Quantum energy of scalar vibrations on the checkerboard lattice at T = 1/2

The infinite checkerboard lattice has sites A and B in each cell (r₁,r₂). The bonds are A–A(1,0), A–B, A–B(1,0), A–B(0,−1), A–B(1,−1), B–B(0,1) and their translates, where a bare letter means cell 0. Each site has one displacement u, with mass 1. Bonds have energy ½κ(u − u′)², with κ = 1 on every bond. With ħ and Boltzmann's constant 1, bound W, the excess of the quantum over the classical mean energy per mode.

Bounds are rounded outwards (lower ones down, upper ones up), and the gaps between them come from the printed numbers.

W is the mean of g = T(y coth y − 1), y = √x, over the eigenvalues x = ω² of D, the matrix of force constants. As a sum of 2Tx/(x + ν²) over Matsubara frequencies ν, g(x) has derivatives of alternating sign. The largest absolute row sum of D is 12, so x ≤ 12.

Summing the squares in a row of Dᵏ gives the diagonal of D²ᵏ.
D²: 6² + 6×1² = 42; D⁴: 42² + 6×10² + 2×2² + 14×1² = 2386; D⁶: 312² + 4×86² + 2×85² + 2×28² + 2×14² + 8×13² + 4×12² + 10×2² + 14×1² = 145320; D⁸: 2386² + 4×710² + 2×690² + 2×290² + 2×146² + 8×128² + 4×108² + 10×34² + 2×18² + 8×16² + 4×14² + 16×3² + 2×2² + 14×1² = 9065362.

For k = 0, 1, …, the moments mₖ = ⟨xᵏ⟩ begin 1, 6, 42, 312, 2386, 18536, 145320, 1145696. The means of (12 − x)xᵏ begin 6, 30, 192, 1358, 10096, 77112.

A Gauss, Radau or Lobatto rule replaces the spectrum by a few weighted nodes with the same moments up to order K, fixing none, one or both ends of x's range as nodes. The others are the roots of a polynomial that is orthogonal under the weight which vanishes at those ends. The rule integrates a Hermite interpolant of g, whose remainder has one sign, so rules with a node at 0 give lower bounds and the others upper bounds.
K = 1: Lobatto gives (1/2) g(0) + (1/2) g(12), so W ≥ 0.617.
   Gauss gives g(6), so W ≤ 0.744.
K = 2: Radau gives (1/7) g(0) + (6/7) g(7), so W ≥ 0.716.
   Radau gives (6/7) g(5) + (1/7) g(12) ≈ 0.5519 + 0.1765, so W ≤ 0.729.
K = 3: Lobatto gives (7/64) g(0) + (375/448) g(32/5) + (3/56) g(12) ≈ 0 + 0.65380 + 0.06618, so W ≥ 0.7199.
   Gauss, from the roots of x² − 10x + 18, gives 0.31102 g(5 − √7) + 0.688982 g(5 + √7) ≈ 0.106360 + 0.615644, so W ≤ 0.7221.
K = 4: Radau, from the roots of 9x² − 101x + 239, gives (11/239) g(0) + 0.33124 g(3.3910) + 0.6227308 g(7.831249) ≈ 0 + 0.155100 + 0.566459, so W ≥ 0.72155.
   Radau, from the roots of 21x² − 199x + 323, gives 0.272612 g(2.07941) + 0.715918 g(7.39678) + (11/959) g(12) ≈ 0.083529 + 0.624074 + 0.014171, so W ≤ 0.72178.
K = 5: Lobatto, from the roots of 969x² − 10536x + 23567, gives 0.04020 g(0) + 0.3115832 g(3.148534) + 0.6454444 g(7.724531) + 0.00276785 g(12) ≈ 0 + 0.1370174 + 0.5811616 + 0.0034195, so W ≥ 0.721598.
   Gauss, from the roots of 33x³ − 438x² + 1553x − 1218, gives 0.123303 g(1.09403) + 0.294354 g(4.26084) + 0.5823431 g(7.917854) ≈ 0.020997 + 0.166571 + 0.534062, so W ≤ 0.721630.

Gaps are relative to the last row's midpoint, W ≈ 0.722.
K | W ≥ | W ≤ | gap/W
6 | 0.7216220 | 0.7216259 | 0.00054%
7 | 0.72162278 | 0.72162338 | 8.3×10⁻⁵%
These rules and 20 exact moments took 0.03 s. The Wigner–Kirkwood series begins 1 − 7/15 + 104/315 − 1193/4725 ≈ 0.6110. Over a range of T, K = 7 gives:
T | W ≥ | W ≤
2 | 0.243016 | 0.243017
1 | 0.450334 | 0.450335
1/2 | 0.721622 | 0.721624
1/4 | 0.93942 | 0.93954
1/8 | 1.0607 | 1.0619

Taking diagonal elements on A alone, with moments 1, 6, 42, 312, 2386, 18536, …, bounds its kinetic energy per coordinate: 0.61081139 ≤ ⟨p²/2m⟩ ≤ 0.61081169, where classically it is 1/4.